Blume–Emery–Griffiths model on the kagome lattice, with J₁, J₂, K₁ and D

The infinite kagome lattice consists of the integer points (x, y) with x and y not both even, with metric R² = x² + xy + y². Each site has a spin S = 0 or ±1, and H = Σ J SᵢSⱼ + Σ K Sᵢ²Sⱼ² + Σ D Sᵢ², counting each pair once, with couplings labelled by symmetry class.

class | R² | example | pairs per site
1 | 1 | (1,0) to (0,1) | 2
2 | 3 | (−1,0) to (0,1) | 2

Bound the ground-state energy per site, E₀, for (J₁, J₂, K₁, D) = (−3, 1, 1, 4), (4, −2, 1, −1), (−3, 2, 1, 1), (3, −1, 2, 1), (4, 1, −1, 1), (−3, 2, −1, 1) and (−3, −1, 2, 1).

With spatial averages Q = ⟨S²⟩, C = ⟨SᵢSⱼ⟩ and X = ⟨Sᵢ²Sⱼ²⟩, the energy per site is E = 2J₁C₁ + 2J₂C₂ + 2K₁X₁ + DQ. An inequality that holds in every state of a small cluster can be averaged over all the cluster's symmetry images. That makes it a linear constraint on these moments in any configuration, periodic or not. Below, a, b, c, … are the values on a cluster's sites, in order, and brackets give the classes of their pairs. Each step adds a constraint that the last optimum violates, and minimizes E again. The steps were picked from a wider search, with the final certificate known.

For (−3, 1, 1, 4), E = 4Q − 6C₁ + 2C₂ + 2X₁. Term by term, E ≥ −8 at the moments (Q, C₁, C₂, X₁) = (0, 1, −1, 0).
On the pair a (1,0), b (0,1) [in class 1], the integer N = a−b has ⟨N⟩ = 0 and ⟨N²⟩ = 2Q − 2C₁, so N(N−1) ≥ 0 gives L₁ = Q − C₁ ≥ 0. It was −1 at the last optimum; now linear programming gives E ≥ −4 at (1, 1, −1, 0).
On the sites of L₁, −ab + a²b² ≥ 0 in all 3² states, so L₂ = −C₁ + X₁ ≥ 0. It was −1; now E ≥ −2 at (0, 0, −1, 0).
On (−1,0), (0,1) [in class 2], a² + b² + 2ab ≥ 0 in all 3² states, so L₃ = Q + C₂ ≥ 0. It was −1, but (1, 1, −1, 1) still reaches −2.
On the triangle a (1,0), b (−1,1), c (0,1) [ac, bc in class 1; ab in 2], (2c−a−b)(2c−a−b−1) ≥ 0 gives L₄ = 3Q − 4C₁ + C₂ ≥ 0. It was −2; now E ≥ 0 at (0, 0, 0, 0).
The certificate is E = 2L₂ + L₃ + L₄, in which no term is negative. From above, a search of periodic cells suggests S = 0 everywhere. Per cell SᵢSⱼ sums to 0 over 6 and 0 over 6 pairs, which matches the optimum, so E₀ = 0.
Relative to the ordering energy (a uniformly random configuration’s energy minus this one’s), 32/9, the gap went 225%, 113%, 56%, 56%, 0, and dropping one constraint reopens it to 28% (L₂), 19% (L₃) or 56% (L₄). For general couplings the multipliers are 4J₂ − 2J₁ − 2D on L₂, (6J₂ − D)/2 on L₃, (D − 2J₂)/2 on L₄ and 2J₁ − 4J₂ + 2K₁ + 2D on X₁. Varying D alone, the proof holds for 4 ≤ D ≤ 5.

For (4, −2, 1, −1), E = −Q + 8C₁ − 4C₂ + 2X₁. With L₁ to L₄, E ≥ −13 at (1, −1, 1, 0).
On the sites of L₁, ab + a²b² ≥ 0 in all 3² states, so L₅ = C₁ + X₁ ≥ 0. It was −1; now E ≥ −11 at (1, −1, 1, 1).
On (1,0), (0,1), (1,1) [all pairs in class 1], 2a² + 2b² + 2c² + 3ab + 3ac + 3bc − a²b² − a²c² − b²c² ≥ 0 in all 3³ states, so L₆ = 2Q + 3C₁ − X₁ ≥ 0. It was −2; now E ≥ −8 at (1, −1/2, 1, 1/2).
On the sites of L₁, −a² − b² + a²b² ≥ −1 in all 3² states, so L₇ = 1 − 2Q + X₁ ≥ 0. It was −1/2; now E ≥ −20/3 at (2/3, −1/3, 1, 1/3).
On the sites of L₃, (b−a)(b−a−1) ≥ 0 gives L₈ = Q − C₂ ≥ 0. It was −1/3; now E ≥ −17/3 at (1, −1/3, 1, 1).
The certificate is E + 17/3 = (8/3)L₆ + (14/3)L₇ + 3L₈ + (1 − C₂). Take S = +1 where x − y ≡ 0 mod 3; otherwise S = −1 (9-site √3×√3 cell). Per cell SᵢSⱼ sums to −6 over 18 and 18 over 18 pairs, which matches the optimum, so E₀ = −17/3.
Relative to the ordering energy, 2/9 + 17/3 = 53/9, the gap went 125%, 91%, 40%, 17%, 0, and dropping one constraint reopens it to 91% (L₆), 40% (L₇) or 17% (L₈). For general couplings the multipliers are 2J₁/3 on L₆, (2J₁ + 6K₁)/3 on L₇, 4K₁ + D on L₈ and −2J₂ − 4K₁ − D on (1 − C₂). Varying J₂ alone, the proof holds for J₂ ≤ −3/2. Above −3/2 the structure is beaten by S = −1 where x − y ≡ 0 mod 3; S = +1 for 2; otherwise S = 0 (9-site √3×√3 cell), with moments (2/3, −1/3, 2/3, 1/3).

For (−3, 2, 1, 1), E = Q − 6C₁ + 4C₂ + 2X₁. With L₁ to L₈, E ≥ −4 at (1, 1/2, −1, 1).
On the sites of L₄, a² + b² + 2c² + 2ab − 2ac − 2bc − a²c² − b²c² ≥ 0 in all 3³ states, so L₉ = 2Q − 2C₁ + C₂ − X₁ ≥ 0. It was −1; now E ≥ −13/5 at (3/5, 1/5, −3/5, 1/5).
On (1,−1), (−1,0), (0,1) [all pairs in class 2], a² + b² + c² + 2ab + 2ac + 2bc ≥ 0 in all 3³ states, so L₁₀ = Q + 2C₂ ≥ 0. It was −3/5; now E ≥ −2 at (2/3, 1/3, −1/3, 1/3).
The certificate is E + 2 = 2L₂ + 2L₇ + 2L₉ + L₁₀. Take S = −1 where y ≡ 1 mod 4; S = +1 for 3; otherwise S = 0 (6-site cell). Per cell SᵢSⱼ sums to 4 over 12 and −4 over 12 pairs, which matches the optimum, so E₀ = −2.
Relative to the ordering energy, 14/9 + 2 = 32/9, the gap went 56%, 17%, 0, and dropping one constraint reopens it to 12% (L₂), 28% (L₇), 21% (L₉) or 17% (L₁₀). As X₁ = 1/3 + (8/9)L₂ − (1/3)L₇ − (4/9)L₉ + (2/9)L₁₀, any configuration within ε of E₀ has 1/3 − (2/9)ε ≤ X₁ ≤ 1/3 + (4/9)ε.

For (3, −1, 2, 1), E = Q + 6C₁ − 2C₂ + 4X₁. With L₁ to L₁₀, E ≥ −4/3 at (2/3, −1/3, 2/3, 1/3).
The certificate is E + 4/3 = (7/2)L₅ + (5/6)L₆ + (4/3)L₇ + 2L₈. Take S = −1 where x − y ≡ 0 mod 3; S = +1 for 2; otherwise S = 0 (9-site √3×√3 cell). Per cell SᵢSⱼ sums to −6 over 18 and 12 over 18 pairs, which matches the optimum, so E₀ = −4/3.
Relative to the ordering energy, 22/9 + 4/3 = 34/9, dropping one constraint reopens the gap to 31% (L₅), 44% (L₆), 18% (L₇) or 18% (L₈). The simpler choice of S = 0 everywhere has moments (0, 0, 0, 0), so the certificate's nonzero term is L₇ = 1, and it lies (4/3)·1 = 4/3 above the lower bound.

For (4, 1, −1, 1), E = Q + 8C₁ + 2C₂ − 2X₁. With L₁ to L₁₀, E ≥ −14/3 at (1, −1/3, −1/2, 1).
On the sites of L₁₀, ab + ac + bc ≥ −1 in all 3³ states, so L₁₁ = 1 + 3C₂ ≥ 0. It was −1/2; now E ≥ −13/3 at (1, −1/3, −1/3, 1).
The certificate is E + 13/3 = (8/3)L₆ + (2/3)L₇ + (2/3)L₁₁ + 3(1 − Q). Take S = −1 where x ≡ 0 mod 2; otherwise S = +1 (3-site cell). Per cell SᵢSⱼ sums to −2 over 6 and −2 over 6 pairs, which matches the optimum, so E₀ = −13/3.
Relative to the ordering energy, −2/9 + 13/3 = 37/9, the gap went 8.1%, 0, and dropping one constraint reopens it to 138% (L₆), 8.1% (L₇) or 8.1% (L₁₁). In this structure (1,0) and its periodic copies can each change at no cost, and no two share a term, so the residual entropy is at least (1/3) ln 2 per site.

For (−3, 2, −1, 1), E = Q − 6C₁ + 4C₂ − 2X₁. With L₁ to L₁₁, E ≥ −13/3 at (1, 1/3, −1/3, 1).
The certificate is E + 13/3 = L₇ + 3L₉ + (1/3)L₁₁ + 3(1 − Q). Take S = +1 where y ≡ 1 mod 4; otherwise S = −1 (6-site cell). Per cell SᵢSⱼ sums to 4 over 12 and −4 over 12 pairs, which matches the optimum, so E₀ = −13/3.
Relative to the ordering energy, −2/9 + 13/3 = 37/9, dropping one constraint reopens the gap to 11% (L₇), 49% (L₉) or 4.1% (L₁₁). In this structure (1,0) and (1,2) and their periodic copies can each change at no cost, and no two share a term, so the residual entropy is at least (1/3) ln 2 per site.

For (−3, −1, 2, 1), E = Q − 6C₁ − 2C₂ + 4X₁. With L₁ to L₁₁, E ≥ −3 at (1, 1, 1, 1).
The certificate is E + 3 = L₁ + 4L₂ + (1 − C₁) + 2(1 − C₂). Take S = −1 everywhere. Per cell SᵢSⱼ sums to 6 over 6 and 6 over 6 pairs, which matches the optimum, so E₀ = −3.
Relative to the ordering energy, 22/9 + 3 = 49/9, dropping one constraint reopens the gap to 9.2% (L₂). Dropping just L₁ costs nothing. As X₁ = 1 + L₂ − (1 − C₁), and X₁ ≤ 1 always, any configuration within ε of E₀ has 1 − ε ≤ X₁ ≤ 1.

The searches whose results were kept took 0.04 s, with candidate clusters and inequalities already listed.